Cluster expansion of a lattice gas on the checkerboard lattice: how to share the energy among clusters

The infinite checkerboard lattice consists of the integer points (x, y) with x + y odd, with metric R² = x² + y². Only symmetries that also keep the grid of points with x and y both even count. Each site has an occupation n = 0 or 1, and H = Σ V nᵢnⱼ + Σ W nᵢnⱼnₖ + Σ Y nᵢnⱼnₖnₗ − Σ μ nᵢ, counting each pair once, with couplings labelled by symmetry class. W₁ acts on every image of the right triangle (−1,0), (1,0), (0,1) (2 per site). W₂ acts on every image of the right triangle (1,0), (0,1), (2,1) (2 per site). W₃ acts on every image of the straight row (0,−1), (1,0), (2,1) (2 per site). Y acts on every image of the square (1,0), (0,1), (2,1), (1,2) (1/2 per site).

class | R² | example | pairs per site
1 | 2 | (1,0) to (0,1) | 2
2 | 4 | (−1,0) to (1,0) | 1
4 | 10 | (3,0) to (0,1) | 4

Bound the ground-state energy per site, E₀, for (V₁, V₂, V₄, W₁, W₂, W₃, Y, μ) = (6, 3, −1, 2, 1, −1, 1, 9), (6, 2, 1, 1, 1, 1, 1, 39) and (4, 3, 1, −1, −1, 1, −1, 11).

With spatial averages θ = ⟨n⟩, P = ⟨nᵢnⱼ⟩, T = ⟨nᵢnⱼnₖ⟩ and U = ⟨nᵢnⱼnₖnₗ⟩, the energy per site is E = 2V₁P₁ + V₂P₂ + 4V₄P₄ + 2W₁T₁ + 2W₂T₂ + 2W₃T₃ + (1/2)YU − μθ. If a cluster's energy ε averages to E over its symmetry images, then E₀ ≥ min ε. Equal shares divide each coefficient by the number of such terms in the cluster. Optimized shares, from a linear program, move weight between terms that are congruent under the lattice's symmetries. Consistent marginals also allow differences of congruent products that are not in H, which average to zero too. Every bound is checked exactly on all states. The clusters need not be nested, and a site's letter also stands for its value.

sites | cluster | terms in θ, P₁, P₂, P₄, T₁, T₂, T₃, U | states up to symmetry
8 | a (−1,−2), b (−2,−1), c (0,−1), d (−1,0), e (1,0), f (0,1), g (2,1), k (1,2) | 8, 10, 2, 4, 4, 8, 4, 2 | 76
9 | a (1,−2), b (0,−1), c (2,−1), d (−1,0), e (1,0), f (3,0), g (0,1), k (2,1), l (1,2) | 9, 12, 4, 8, 8, 8, 6, 2 | 168
12 | a (−1,−2), b (1,−2), c (−2,−1), d (0,−1), e (2,−1), f (−1,0), g (1,0), k (−2,1), l (0,1), m (2,1), o (−1,2), p (1,2) | 12, 16, 6, 16, 8, 16, 8, 4 | 570

For (6, 3, −1, 2, 1, −1, 1, 9), take particles only where 3x + y ≡ 1, 3 mod 8 (8-site cell). Its moments (θ, P₁, P₂, P₄, T₁, T₂, T₃, U) are (1/2, 1/8, 1/4, 3/8, 0, 0, 0, 0), so E₀ ≤ −15/4. The table gives a lowest state of each cluster under equal shares, and its lower bounds. Gaps, in brackets, are relative to the ordering energy (a uniformly random configuration’s energy minus this one’s), −39/32 + 15/4 = 81/32. Consistent marginals gain nothing over optimized shares on these clusters.

sites | lowest state | equal | optimized
8 | 01101001 | −53/10 (61%) | −4 (9.9%)
9 | 011101001 | −5 (49%) | −15/4
12 | 001110000011 | −17/4 (20%) | −15/4

So E₀ = −15/4. On 8 sites equal shares pick 01101001, which, averaged over the cluster's symmetries, gives ⟨ce⟩ = 1/2 but ⟨ab⟩ = 0, although these are congruent.

For (6, 2, 1, 1, 1, 1, 1, 39), take vacancies only at (0,1), (0,3), (2,3), with periods (4,0), (0,4) (8-site 2×2 cell). Its moments are (5/8, 1/4, 1/2, 1/4, 1/8, 1/8, 1/8, 0), so E₀ ≤ −149/8. Gaps, in brackets, are relative to the ordering energy, −455/32 + 149/8 = 141/32. Consistent marginals gain nothing over optimized shares on these clusters.

sites | lowest state | equal | optimized
8 | 11011011 | −419/20 (53%) | −56/3 (0.95%)
9 | 100111001 | −62/3 (46%) | −149/8
12 | 111011110111 | −125/6 (50%) | −149/8

So E₀ = −149/8. On 8 sites equal shares pick 11011011, which gives ⟨cd⟩ = 0 but ⟨ab⟩ = 1.

For (4, 3, 1, −1, −1, 1, −1, 11), take particles only where x ≡ 1 mod 2 (2-site cell). Its moments are (1/2, 0, 1/2, 0, 0, 0, 0, 0), so E₀ ≤ −4. Gaps, in brackets, are relative to the ordering energy, −65/32 + 4 = 63/32. Consistent marginals gain nothing over optimized shares on these clusters. An entry “same” repeats the bound to its left.

sites | lowest state | equal | optimized
8 | 01000111 | −83/20 (7.6%) | −4
9 | 100101001 | −44/9 (45%) | −4
12 | 001110011100 | −4 | same

So E₀ = −4. On 8 sites equal shares pick 01000111, which gives ⟨c⟩ = 1/4 but ⟨a⟩ = 3/4.

The linear programs for the two largest clusters took 0.09 s on 9 sites and 0.3 s on 12 sites.